The spectral gap from a supersymmetric partner

(a) On the line let W = 3 tanh³x + 2 tanh x + 1/4 and H₋ = −d²/dx² + W² − W′. Bound the gap Δ above its ground state.
(b) As in (a), with W = 3 tanh³x + 4 tanh x + 1/4.

Bounds are rounded outwards (lower ones down, upper ones up). Percentages come from the rounded numbers as printed.

(a) With Q = d/dx + W, H₋ = Q†Q annihilates the normalizable exp(−∫W). QQ† has the same spectrum without that zero, so Δ is the lowest level of H = QQ† = −d²/dx² + V, with V = W² + W′. Put t = tanh x ∈ (−1, 1), so that t′ = 1 − t² and V = 9t⁶ + 3t⁴ + 3t³/2 + 11t² + t + 33/16, which tends to 361/16 on the left and 441/16 on the right.

The Bakry–Émery bound Δ ≥ inf 2W′ says nothing, as 2W′ = −18t⁴ + 14t² + 4 gets down to 0.

For real w(x), integrating ‖ψ′ + wψ‖² by parts gives H = A†A + U, with A = d/dx + w and U = V + w′ − w². As A†A ≥ 0, Δ ≥ inf U, and a number lies under U if the difference can be written with no negative term.

With w = at, U = 9t⁶ + 3t⁴ + 3t³/2 + (−a² − a + 11)t² + t + a + 33/16, and inf U is largest near a = 2.76. For w = 3t,
  w′ = 3 − 3t² and w² = 9t²
  U = 9t⁶ + 3t⁴ + 3t³/2 − t² + t + 81/16
  U − 71/16 = 9t⁶ + 3t⁴ + 3t³/2 − t² + t + 5/8 = (t + 1/2)²[9t²(t − 1/2)² + (15/2)(t − 2/5)² + 13/10] + t²/16 ≥ 0
so Δ ≥ 71/16 > 4.437.

With w = bt + a, U = 9t⁶ + 3t⁴ + 3t³/2 + (−b² − b + 11)t² + (1 − 2ab)t − a² + b + 33/16, and inf U is largest near a = 0.199 and b = 3.04. For w = 61t/20 + 1/5,
  w′ = 61/20 − 61t²/20 and w² = 3721t²/400 + 61t/50 + 1/25
  U = 9t⁶ + 3t⁴ + 3t³/2 − 541t²/400 − 11t/50 + 2029/400
  U − 247/50 = (t − 1/3)²[9(t² + t/3 − 1/20)² + (59/10)(t + 77/177)² + 7/4720] + t²/16 + (t/300 + 187/32400) ≥ 0
so Δ ≥ 247/50 = 4.94.

No orthogonality is needed for an upper bound on the partner. Take ψ = φ = e^(−x/6) (sech x)^(7/2), so that ψ′/φ = −7t/2 − 1/6. Averaging over the normalized φ², (n + 7)⟨tⁿ⁺¹⟩ = n⟨tⁿ⁻¹⟩ − (1/3)⟨tⁿ⟩, so ⟨t⟩ = −1/21, ⟨t²⟩ = 8/63, ⟨t³⟩ = −26/1701, ⟨t⁴⟩ = 197/5103 and ⟨t⁶⟩ = 2242/137781. Then
  kinetic = ⟨49t²/4 + 7t/6 + 1/36⟩ = 14/9 − 1/18 + 1/36 = 55/36
  potential = ⟨9t⁶ + 3t⁴ + 3t³/2 + 11t² + t + 33/16⟩ = 2242/15309 + 197/1701 − 13/567 + 88/63 − 1/21 + 33/16 = 894301/244944
and Δ ≤ 55/36 + 894301/244944 < 5.179.

So 4.940 ≤ Δ ≤ 5.179, a gap of 4.6% of Δ itself. Numerically (uncertified) Δ ≈ 5.1700. On the same scale the lower bounds 4.437 and 4.940 miss it by 14% and 4.4%, and the upper by 0.17%.

(b) Put t = tanh x ∈ (−1, 1), so that t′ = 1 − t² and V = 9t⁶ + 15t⁴ + 3t³/2 + 21t² + 2t + 65/16, which tends to 729/16 on the left and 841/16 on the right.

With w = at, U = 9t⁶ + 15t⁴ + 3t³/2 + (−a² − a + 21)t² + 2t + a + 65/16, and inf U is largest near a = 4.09. For w = 4t,
  w′ = 4 − 4t² and w² = 16t²
  U = 9t⁶ + 15t⁴ + 3t³/2 + t² + 2t + 129/16
  U − 61/8 = 9t⁶ + 15t⁴ + 3t³/2 + t² + 2t + 7/16 = (t + 1/3)²[9t²(t − 1/3)² + 17(t − 59/204)² + 109/816] + 4(t + 37/144)² + 1/1728 ≥ 0
so Δ ≥ 61/8 = 7.625.

With w = bt + a, U = 9t⁶ + 15t⁴ + 3t³/2 + (−b² − b + 21)t² + (2 − 2ab)t − a² + b + 65/16, and inf U is largest near a = 0.242 and b = 4.45. For w = 9t/2 + 1/4,
  w′ = 9/2 − 9t²/2 and w² = 81t²/4 + 9t/4 + 1/16
  U = 9t⁶ + 15t⁴ + 3t³/2 − 15t²/4 − t/4 + 17/2
  U − 5327/648 = (t − 1/3)²[9t²(t + 1/3)² + 17(t + 77/204)² + 25/272] + 7t²/24 ≥ 0
so Δ ≥ 5327/648 > 8.220.

Take ψ = φ = e^(−x/4) sech⁵x, so that ψ′/φ = −5t − 1/4. Averaging over the normalized φ², (n + 10)⟨tⁿ⁺¹⟩ = n⟨tⁿ⁻¹⟩ − (1/2)⟨tⁿ⟩, so ⟨t⟩ = −1/20, ⟨t²⟩ = 41/440, ⟨t³⟩ = −43/3520, ⟨t⁴⟩ = 2011/91520 and ⟨t⁶⟩ = 497/66560. Then
  kinetic = ⟨25t² + 5t/2 + 1/16⟩ = 205/88 − 1/8 + 1/16 = 399/176
  potential = ⟨9t⁶ + 15t⁴ + 3t³/2 + 21t² + 2t + 65/16⟩ = 4473/66560 + 6033/18304 − 129/7040 + 861/440 − 1/10 + 65/16 = 922199/146432
and Δ ≤ 399/176 + 922199/146432 < 8.565.

So 8.220 ≤ Δ ≤ 8.565, a gap of 4.0% of Δ itself. Numerically (uncertified) Δ ≈ 8.5579. On the same scale the lower bounds 7.625 and 8.220 miss it by 11% and 3.9%, and the upper by 0.083%.